Ising network of six spins with a mode that reaches two spins

With Pauli matrices X, Y, Z, and no cut-off on the quanta, whose energy is the unit,
H = h + a†a + gV(a + a†), g = 0.5,
h = X₁ + X₂ + X₃ + X₄ + X₅ + X₆ − 0.25(Z₁Z₂ + Z₂Z₃ + Z₂Z₅ + Z₃Z₄ + Z₃Z₆ + Z₄Z₅ + Z₄Z₆ + Z₅Z₆),
V = Z₁ + Z₅.
Enclose the lowest energy E.

Bounds are rounded outwards (lower ones down, upper ones up). Gaps come from the printed numbers.

h has the lowest level −6.142. With |A|² = A†A, dropping |a + gV|² leaves h − 0.25V² ≥ −6.720, where
V² = 2 + 2Z₁Z₅.
The bound ignores the commutators
C = [h, V] = −2i(Y₁ + Y₅),
D = [V, C] = −4(X₁ + X₅),
C†C = 8 + 8Y₁Y₅.

Eigenstates have ⟨[H, Va]⟩ = ⟨(C − V)a − gV²⟩ = 0. Adding cg times this and its adjoint turns the square into |a + g(1 − c)V − gcC|², and leaves h − g²[(1 + c²)V² − c(1 − c)D + c²C†C]. Its lowest level, a lower bound on E for any c, is at least −6.530 at c = 0.15, −6.508 at 0.2, −6.505 at 0.25, −6.524 at 0.3 and −6.626 at 0.4 (near the best of eleven values tried, 10 ms in all). For c = 0.25 the operator is
h − 0.265625V² + 0.046875D − 0.015625C†C = −0.65625 + 0.8125(X₁ + X₅) + X₂ + X₃ + X₄ + X₆ − 0.25(Z₁Z₂ + Z₂Z₃ + Z₂Z₅ + Z₃Z₄ + Z₃Z₆ + Z₄Z₅ + Z₄Z₆ + Z₅Z₆) − 0.125Y₁Y₅ − 0.53125Z₁Z₅.

The adiabatic bound works with the coordinate q = (a + a†)/2 instead. The zero-point energy of an oscillator of frequency κ gives a†a ≥ (1 − κ²)q² − (1 − κ)/2, and what is left can be minimized at each q. The lowest level of h + qV is concave in q, so it lies above its chords, and its slope is at most 2 in size. At q = 0, ±0.2, …, ±1.2 it is at least −6.143, −6.188, −6.318, −6.514, −6.761, −7.043, −7.352. With κ = 0.4 the worst piece is −5.773 − 1.235q + 0.84q² − 0.3, at q ≈ 0.735, so E ≥ −6.527. A finer and wider grid gives −6.523 at κ = 0.4, and a coherent state at q = 0.45 gives E ≤ −6.158.

Ritz gives −6.320 with 1 quantum, −6.365 with 2, −6.38144 with 4 and −6.3820753 with 8. From below, E ≥ x if every 64×64 pivot Fₙ = h + n − x − (n + 1)g²VFₙ₊₁⁻¹V is positive, where a completed square shows Fₙ ≥ n/2 for large n. With that and Ritz at 17 quanta, E is in [−6.3820756, −6.3820755] (80 ms). Relative to the shift from h's level (≈ 0.240) the gaps are 141% (square), 51% (commutator) and 59% (adiabatic).

uncertified means | h | V² | D | C†C
lowest level at c = 0 | −6.08 | 2.55 | 7.52 | 6.11
at c = 0.25 | −6.07 | 2.59 | 7.42 | 6.13
Ritz state, with ⟨a†a⟩ ≈ 0.19 | −5.93 | 2.50 | 6.91 | 7.77

As g varies, with the lower bounds on the left:
g | square | commutator (c) | adiabatic (κ) | E | coherent state
0.125 | −6.175 | −6.162 (0.2) | −6.163 (0.96) | [−6.154, −6.153] | −6.142
0.25 | −6.275 | −6.221 (0.2) | −6.219 (0.85) | [−6.191, −6.190] | −6.142
0.375 | −6.452 | −6.330 (0.25) | −6.328 (0.65) | [−6.261, −6.260] | −6.142
0.5 | −6.720 | −6.505 (0.25) | −6.523 (0.4) | [−6.383, −6.382] | −6.158
0.75 | −7.600 | −7.203 (0.2) | −7.421 (0.15) | [−7.029, −7.028] | −6.952
1 | −9.034 | −8.679 (0.1) | −9.014 (0.05) | [−8.545, −8.544] | −8.527